A few dressed operators in place of all of T1 and T2: 10 electrons in 7 orbitals of dimethyl disulfide with its C4–H8, C4–H9 and C4–H10 bonds stretched to 1.55 Å

Dimethyl disulfide (C₂H₆S₂, SMILES CSSC, with its heavy atoms numbered from the left), with its C4–H8, C4–H9 and C4–H10 bonds stretched from 1.08 to 1.55 Å. Bond lengths in Å: S3–C4 1.83. We keep 10 electrons in 7 localized RHF/6-31G orbitals, and freeze the other 40. Filled in the mean field: 1 = σ(S3–C4), 2 = σ(C4–H9), 3 = sp(S3), 4 = p(S2), 5 = p(S3). Empty: 6 = σ*(S3–C4), 7 = σ*(C4–H9).

H = Σ h_pq E_pq + ½ Σ (pq|rs)(E_pq E_rs − δ_qr E_ps), where E_pq = a_p†a_q + b_p†b_q, and a and b annihilate up and down electrons. Our bounds are for this finite model, defined by these rounded integrals, with h_pq = h_qp, (pq|rs) = (qp|rs) = (rs|pq) and all others zero. Repulsion integrals under 12 were replaced by their mean field. All energies are in millihartree.
h11 = −3884, h22 = −2969, h33 = −3649, h44 = −2530, h55 = −3343, h66 = −3122, h77 = −2530, h12 = −153, h13 = −231, h14 = −43, h15 = −26, h16 = −128, h17 = −13, h23 = 39, h24 = −10, h25 = −68, h26 = 133, h27 = −302, h34 = 29, h36 = −156, h37 = 12, h45 = 1, h46 = −109, h57 = 36, h67 = 31
(11|11) = 589, (11|22) = 347, (11|33) = 366, (11|44) = 213, (11|55) = 382, (11|66) = 512, (11|77) = 353, (22|22) = 558, (22|33) = 196, (22|44) = 174, (22|55) = 218, (22|66) = 343, (22|77) = 538, (33|33) = 575, (33|44) = 215, (33|55) = 460, (33|66) = 376, (33|77) = 199, (44|44) = 469, (44|55) = 227, (44|66) = 214, (44|77) = 170, (55|55) = 468, (55|66) = 368, (55|77) = 220, (66|66) = 490, (66|77) = 350, (77|77) = 560
(12|12) = 16, (13|13) = 25, (15|15) = 25, (16|16) = 129, (17|17) = 18, (26|26) = 18, (27|27) = 160, (35|35) = 86, (36|36) = 46, (56|56) = 18, (67|67) = 18
(11|12) = 25, (11|13) = 37, (11|16) = −41, (11|23) = −12, (11|25) = 14, (11|26) = −30, (11|27) = 92, (11|36) = 60, (11|46) = 29, (22|12) = 21, (22|15) = 12, (22|16) = −89, (22|17) = 31, (22|27) = 13, (22|36) = 32, (22|37) = −16, (22|46) = 16, (22|57) = 23, (33|16) = 95, (33|17) = −14, (33|26) = −23, (33|27) = 29, (33|36) = −23, (33|37) = 20, (33|46) = 17, (33|57) = −25, (44|16) = 21, (44|46) = −30, (55|13) = 20, (55|16) = 76, (55|26) = −21, (55|27) = 30, (55|36) = 12, (55|46) = 15, (55|57) = −22, (66|12) = 18, (66|13) = 19, (66|16) = −43, (66|26) = −19, (66|27) = 97, (66|36) = 38, (66|46) = 27, (77|12) = 14, (77|16) = −94, (77|17) = 25, (77|36) = 32, (77|37) = −16, (77|46) = 17, (77|57) = 26
(12|16) = −16, (12|17) = 12, (12|26) = −13, (12|27) = 19, (13|16) = 12, (13|36) = 30, (14|16) = 14, (15|35) = 22, (15|56) = 18, (16|27) = −46, (16|36) = −12, (16|57) = −15, (16|67) = −12, (17|67) = −14, (25|27) = 12, (26|67) = 15, (27|36) = 12, (35|56) = 16

Can we bound the energy E of the lowest singlet to within 0.15 with a few well-chosen sums of cubic operators? The variational 2-RDM (two-electron reduced density matrix) lower bound, or bootstrap, is a semidefinite program. Its unknowns are the one- and two-body moments (expectation values), and it minimizes ⟨H⟩ under conditions that the true state meets. The moments that it finds, the minimizer, need not be those of any state. They can be taken real, and averaged over spin rotations. We start with the sum rules ⟨N⟩ = 10, ⟨E_pq N⟩ = 10⟨E_pq⟩ and ⟨S²⟩ = 0, and with ⟨O†O⟩ ≥ 0 for every O that removes two electrons (the P condition), adds two (Q) or moves one (G). The three-index conditions T1 and T2 are large, so we impose them only on a few chosen operators, such as eigenvectors of their matrices at the current minimizer. Each can give a separate inequality, or a row of a small matrix, which covers their combinations too. At each step we try further conditions, shortlist them by their results, and from that list keep the cheapest that meets the target, or else the cheapest that gains at least three quarters as much as the best.

For orbital 1, say, α1 = a1†a1, β1 = b1†b1, α1′ = 1 − α1, n1 = E11, m1 = 2 − n1, S1 is its spin, and d1 projects on double occupation. A configuration lists the number of electrons in each orbital. The upper bound comes from a trial state, here the lowest singlet eigenvector, at −19250.855. Its main configurations, with their weights rounded down, are 2222200 95.6%, 2022202 2.7%, 0222220 0.88%, 1122211 0.22%, 1212220 0.10%, 2202220 0.08%. Numbers are computed in floating point unless they are called proved. Proved bounds are rounded outwards. Unproved energies and gains can be off by 1 in their last digit, as we round them so that they add up. Working uses the printed numbers, an expectation value given without working uses the unrounded moments, and a 0 may be a small number rounded.

Step 1. P, Q and G give −19252.018, which leaves a gap of 1.163. We show a few of the moments, rounded, in units of 10⁻⁴. We mostly pick ones that differ a lot from the trial state's, or that a test below depends on.
moment | meaning | trial state | minimizer
m1m2 | holes in σ(S3–C4) times holes in σ(C4–H9) | 44 | 102
m1n7 | holes in σ(S3–C4) times electrons in σ*(C4–H9) | 56 | 117
m2n6 | holes in σ(C4–H9) times electrons in σ*(S3–C4) | 52 | 139
n6n7 | electrons in σ*(S3–C4) times electrons in σ*(C4–H9) | 50 | 142
E21² | a pair from σ(S3–C4) to σ(C4–H9) | 50 | 146
E62² | a pair from σ(C4–H9) to σ*(S3–C4) | −204 | −584
E61E72 | electrons from σ(S3–C4) to σ*(S3–C4) and from σ(C4–H9) to σ*(C4–H9) | 953 | 1046
Against the trial state, the minimizer changes the terms of H that move no electrons by +1.72. Among the others, it saves most on moving two electrons from σ(S3–C4) and σ(C4–H9) to σ*(S3–C4) and σ*(C4–H9) (−0.86), then a pair from σ(C4–H9) to σ*(S3–C4) (−0.68), then a pair from σ(S3–C4) to σ*(C4–H9) (−0.63).
With K = n6 + n7 electrons excited, ⟨K(K − 1)⟩/⟨K⟩ would be 1 for double excitations alone. It is 1.04 in the trial state and 1.24 in the minimizer, whose excitations come in larger bunches.

Erdahl's T1 condition is ⟨O†O + OO†⟩ ≥ 0 for any sum O of products of three annihilators. The three-body terms cancel. T2 is like T1, but for products of a creator followed by two annihilators.
We count one eigenvector for each spin multiplet, and mark the quartets with a star. T1's lowest eigenvalues are −27, −22, −19, −17, −15, −14, −7.8, −6.5, −2.5, −1.4, −0.9, −0.2. T2's lowest eigenvalues are −44, −40, −38, −37, −35, −32, −28, −27*, −26, −25, −25, −24*, −21*. The lowest eigenvector of T2 begins 0.42 a7†b6a1 − 0.29 a7†a6b1 − 0.23 a2†b6a1 − 0.23 b2†b6b1 + 0.20 a7†b7a2. These terms carry 41% of its weight, and on their own give ⟨O†O + OO†⟩ = 13, so the small terms are what makes it negative.

To find the numbered tests, we scan thousands of simple three-index inequalities at the minimizer, and pick a few that it breaks, favouring short ones with a large estimated gain.

(1) This tests the amplitude for moving a pair from σ(S3–C4) to σ(C4–H9) with the T2 operators u = b1†a2a7 and v = b2†a1a7, writing (u,v) for ⟨u†v + vu†⟩.
(u,u) = ⟨β1′α2α7 + β1α2′α7′⟩ = ⟨½ m2 − ¼ m1m2 + ¼ m1n7 − ¼ m2n7 + ⅓ S1·S2 + ⅓ S1·S7 + ⅓ S2·S7⟩ = ½(612) − ¼(102) + ¼(117) − ¼(1196) + ⅓(−3) + ⅓(0) + ⅓(−17) ≈ 4.1
(v,v) = ⟨α1β2′α7 + α1′β2α7′⟩ = ⟨½ m1 − ¼ m1m2 − ¼ m1n7 + ¼ m2n7 + ⅓ S1·S2 + ⅓ S1·S7 + ⅓ S2·S7⟩ = ½(244) − ¼(102) − ¼(117) + ¼(1196) + ⅓(−3) + ⅓(0) + ⅓(−17) ≈ 360
(u,v) = ⟨−a2†b2†b1a1⟩ = ⟨−½ E21²⟩ = −½(146) = −73
For O = 7u + v, (O,O) = 49(4.1) + 360 + 14(−73) ≈ −461, which is impossible. The trial state gives 197.

T2′ extends T2 by letting each of its two squares add its own single annihilators, on any of the same orbitals, to O. Three sets in braces give the orbitals for each of O's three factors. Eigenvectors halfway to the trial state are taken at the mean of its moments and the minimizer's. Hastings's perturbative operators are [T, a_p] for empty p and [T†, a_p] for filled p, where T = ½ Σ (pi|qj) E_pi E_qj/(ε_i + ε_j − ε_p − ε_q), over filled i, j and empty p, q, has the double excitations of first-order perturbation theory, and ε is the diagonal of the Fock matrix.
A condition's cost is its number of Lagrange multipliers: one for an equation or inequality, and r(r + 1)/2 for each spin block with r rows, which makes 3724 for P, Q and G. Its gain is the rise in the bound when we add it and solve again.
To search for good orbitals for a type of condition, we estimate the gains of many choices, solve with up to three of the most promising, and list the best. Other candidates may just take the orbitals of a numbered test. In all we solve with 13 conditions, and list 12.
condition | cost | gain
lowest T1 eigenvector | 1 | 0.170
lowest T2 eigenvector | 1 | 0.197
(1) with any coefficients | 3 | 0.159
11 lowest T1 eigenvectors as separate inequalities | 11 | 0.233
11 lowest T2 eigenvectors as separate inequalities | 11 | 0.273
8 lowest T1 eigenvectors halfway to the trial state as one matrix | 36 | 0.503
11 lowest T2 eigenvectors halfway to the trial state as one matrix | 48 | 0.572
11 lowest T2 eigenvectors as one matrix | 56 | 0.370
11 lowest T1 eigenvectors as one matrix | 66 | 0.358
T2 on {1,6,7}†{2}{6,7} | 99 | 0.161
T2′ on the perturbative operators | 210 | 0.040
T2′ on the commutators [H, a_p] | 231 | 0.000
We keep the 8 lowest T1 eigenvectors halfway to the trial state as one matrix, and the gap falls to 0.660.

Step 2. The unit is now 10⁻⁵.
moment | meaning | trial state | minimizer
m2n7 | holes in σ(C4–H9) times electrons in σ*(C4–H9) | 11651 | 11878
n6n7 | electrons in σ*(S3–C4) times electrons in σ*(C4–H9) | 497 | 672
S6·S7 | spin correlation of σ*(S3–C4) and σ*(C4–H9) | 3 | −20
E61E72 | electrons from σ(S3–C4) to σ*(S3–C4) and from σ(C4–H9) to σ*(C4–H9) | 9531 | 10242
E71E26 | electrons from σ(S3–C4) to σ*(C4–H9) and from σ*(S3–C4) to σ(C4–H9) | 107 | 164

T1's lowest eigenvalues are −79, −75, −48, −36, −24, −18, −9.4, −5.5, −2.5. T2's lowest eigenvalues are −125, −117, −109, −101, −86*, −84, −83, −74*, −67, −65, −61, −61, −53. The lowest eigenvector of T2 begins 0.43 a6†a7b2 − 0.41 a6†b7a2 + 0.30 a1†a7b2 + 0.25 b1†b7b2 + 0.19 b2†b7b2. These terms carry 54% of its weight, and on their own give ⟨O†O + OO†⟩ = 3598.

(2) This tests the amplitude for moving two electrons from σ(S3–C4) and σ*(S3–C4) to σ(C4–H9) and σ*(C4–H9) with the T2 operators u = b1†a2a7, v = b7†a6a7 and w = b6†a2a7.
(u,u) = ⟨β1′α2α7 + β1α2′α7′⟩ = ⟨½ m2 − ¼ m1m2 + ¼ m1n7 − ¼ m2n7 + ⅓ S1·S2 + ⅓ S1·S7 + ⅓ S2·S7⟩ = 30
(v,v) = ⟨α6α7β7′ + α6′α7′β7⟩ = ⟨½ n7 − d7 + ⅔ S6·S7⟩ = 163
(w,w) = ⟨α2β6′α7 + α2′β6α7′⟩ = ⟨½ n7 + ¼ m2n6 − ¼ m2n7 − ¼ n6n7 + ⅓ S2·S6 + ⅓ S2·S7 + ⅓ S6·S7⟩ = 69
(u,v) = ⟨−a2†b7†b1a6⟩ = ⟨−⅙ E21E76 − ⅓ E71E26⟩ = −76
(u,w) = ⟨b6†b1α2′ − b6†b1α7⟩ = ⟨⅓ E61m2 − ⅓ E61n7 − ⅙ E62E21 − ⅙ E71E67⟩ = −18
(v,w) = ⟨−a6†b6†b7a2⟩ = ⟨−½ E62E67⟩ = −14
For O = 7u + 3v + 2w, (O,O) = 49(30) + 9(163) + 4(69) + 42(−76) + 28(−18) + 12(−14) = −651, which is impossible. The trial state gives 1212. Mixing in 651/1863 ≈ 35% of the trial state would repair it, so alone it can close at most that much of the gap.

We solve with 11 conditions, and list 10.
condition | cost | gain
lowest T2 eigenvector | 1 | 0.100
(2) alone | 1 | 0.006
9 lowest T1 eigenvectors as separate inequalities | 9 | 0.098
11 lowest T2 eigenvectors as separate inequalities | 11 | 0.125
6 lowest T1 eigenvectors halfway to the trial state as one matrix | 21 | 0.178
9 lowest T1 eigenvectors as one matrix | 45 | 0.152
11 lowest T2 eigenvectors as one matrix | 48 | 0.181
9 lowest T1 eigenvectors in one matrix with those kept | 153 | 0.225
T2 on {1,2,6,7}†{2}{6,7} | 172 | 0.010
22 lowest T2 eigenvectors as one matrix | 181 | 0.254
We keep the 9 lowest T1 eigenvectors in one matrix with those kept, and the gap falls to 0.435.

Step 3. The unit is now 10⁻⁴.
moment | meaning | trial state | minimizer
m1m2 | holes in σ(S3–C4) times holes in σ(C4–H9) | 44 | 35
m1n7 | holes in σ(S3–C4) times electrons in σ*(C4–H9) | 56 | 48
m3n7 | holes in sp(S3) times electrons in σ*(C4–H9) | 6 | 12
E72² | a pair from σ(C4–H9) to σ*(C4–H9) | −3297 | −3311
E61E72 | electrons from σ(S3–C4) to σ*(S3–C4) and from σ(C4–H9) to σ*(C4–H9) | 953 | 988

T1's lowest eigenvalues are −1.9, −1.7, −1.1, −0.9, −0.6, −0.5, −0.3, −0.3, −0.1, 0.0. T2's lowest eigenvalues are −5.4, −4.9, −4.6, −3.9, −3.6, −3.6, −3.2, −3.0, −2.7, −2.6*, −2.5, −2.4*, −2.4. The lowest eigenvector of T2 begins 0.40 a2†a7b2 − 0.34 a7†a7b2 − 0.32 b7†b7b2 + 0.31 b2†b7b2 − 0.26 a2†b2a2. These terms carry 54% of its weight, and on their own give ⟨O†O + OO†⟩ = 1703.

condition | cost | gain
lowest T2 eigenvector | 1 | 0.033
10 lowest T1 eigenvectors as separate inequalities | 10 | 0.050
4 lowest T1 eigenvectors halfway to the trial state as one matrix | 10 | 0.069
11 lowest T2 eigenvectors as separate inequalities | 11 | 0.089
10 lowest T1 eigenvectors as one matrix | 55 | 0.063
11 lowest T2 eigenvectors as one matrix | 56 | 0.138
11 lowest T2 eigenvectors halfway to the trial state as one matrix | 56 | 0.173
T2′ on the commutators [H, a_p] | 231 | 0.000
T1 on {2,7}{1,2,7}{1,5,6,7} | 328 | 0.026
10 lowest T1 eigenvectors in one matrix with those kept | 378 | 0.108
We keep the 11 lowest T2 eigenvectors halfway to the trial state as one matrix, and the gap falls to 0.262.

Step 4.
moment | meaning | trial state | minimizer
n6 | electrons in σ*(S3–C4) | 268 | 272
S1·S6 | spin correlation of σ(S3–C4) and σ*(S3–C4) | −21 | −23
S2·S7 | spin correlation of σ(C4–H9) and σ*(C4–H9) | −20 | −22
E61E72 | electrons from σ(S3–C4) to σ*(S3–C4) and from σ(C4–H9) to σ*(C4–H9) | 953 | 1005
E72E63 | electrons from σ(C4–H9) to σ*(C4–H9) and from sp(S3) to σ*(S3–C4) | −357 | −390
Against the trial state, the minimizer changes the terms of H that move no electrons by +0.479. Among the others, it saves most on moving two electrons from σ(S3–C4) and σ(C4–H9) to σ*(S3–C4) and σ*(C4–H9) (−0.475).

T1's lowest eigenvalues are −1.4, −0.9, −0.8, −0.5, −0.3, −0.2. T2's lowest eigenvalues are −4.5, −3.9, −3.1, −3.0, −2.4, −2.2, −2.0, −1.7*, −1.6, −1.4*, −1.4, −1.3, −1.3. The lowest eigenvector of T2 begins 0.37 a2†a7b2 + 0.31 a2†b2a2 + 0.29 a7†a7b2 − 0.26 b3†b7b2 − 0.21 a7†b7a2. These terms carry 43% of its weight, and on their own give ⟨O†O + OO†⟩ = 984.

condition | cost | gain
lowest T1 eigenvector | 1 | 0.010
6 lowest T1 eigenvectors as separate inequalities | 6 | 0.017
11 lowest T2 eigenvectors as separate inequalities | 11 | 0.040
6 lowest T1 eigenvectors as one matrix | 21 | 0.019
22 lowest T2 eigenvectors as separate inequalities | 22 | 0.041
11 lowest T2 eigenvectors as one matrix | 48 | 0.053
11 lowest T2 eigenvectors in one matrix with those kept | 196 | 0.081
6 lowest T1 eigenvectors in one matrix with those kept | 276 | 0.032
T2 on {1,5,7}†{2,7}{5,7} | 276 | 0.000
We keep the 11 lowest T2 eigenvectors in one matrix with those kept, and the gap falls to 0.181.

Step 5. The unit is now 10⁻⁵.
moment | meaning | trial state | minimizer
S1·S7 | spin correlation of σ(S3–C4) and σ*(C4–H9) | −13 | −26
S2·S6 | spin correlation of σ(C4–H9) and σ*(S3–C4) | −9 | −18
S6·S7 | spin correlation of σ*(S3–C4) and σ*(C4–H9) | 3 | 12
E61² | a pair from σ(S3–C4) to σ*(S3–C4) | −18963 | −19029
E72² | a pair from σ(C4–H9) to σ*(C4–H9) | −32974 | −33047

T1's lowest eigenvalues are −5.6, −4.4, −4.1, −2.0, −0.6. T2's lowest eigenvalues are −18, −16, −13, −13, −12, −11, −9.7, −9.1*, −8.9, −8.6*, −8.5, −8.3, −7.7. The lowest eigenvector of T2 begins 0.31 a2†a7b2 − 0.24 a6†b6a6 + 0.22 a7†b7a7 − 0.20 a6†b6a1 − 0.20 a2†b7a2. These terms carry 28% of its weight, and on their own give ⟨O†O + OO†⟩ = 4177.

condition | cost | gain
lowest T2 eigenvector | 1 | 0.009
5 lowest T1 eigenvectors as separate inequalities | 5 | 0.006
11 lowest T2 eigenvectors as separate inequalities | 11 | 0.022
5 lowest T1 eigenvectors as one matrix | 15 | 0.012
11 lowest T2 eigenvectors as one matrix | 48 | 0.032
5 lowest T1 eigenvectors in one matrix with those kept | 253 | 0.016
T2 on {1,5,7}†{2,7}{5,7} | 276 | 0.001
11 lowest T2 eigenvectors in one matrix with those kept | 421 | 0.057
We keep the 11 lowest T2 eigenvectors as one matrix, and the gap falls to 0.149.

These five additions cost 489, and meet the target. Leaving out each addition in turn would lose 0.000, 0.006, 0.000, 0.097 and 0.032. So step 3's addition, the costliest that the target can spare, could now be dropped, which would save 56 and leave a gap of 0.149. For comparison, P, Q and G would leave 0.304 with all of T1 at a cost of 6958, or 0.015 with all of T2′ at a cost of 74781.

For the conditions that we kept, the Lagrange multipliers write H as a constant plus terms with nonnegative expectation values (a sum-of-squares certificate, too long to print). Rounding them and the trial state, checking in exact arithmetic and rounding the result outwards proves −19251.005 ≤ E ≤ −19250.855.
Evaluating the certificate in the trial state shows where the remaining gap is, rounded so as to add up: 0.004 in P, 0.016 in Q, 0.050 in G, 0.010 in step 2's addition, 0.046 in step 4's addition and 0.023 in step 5's addition. The other conditions have under 0.001 each.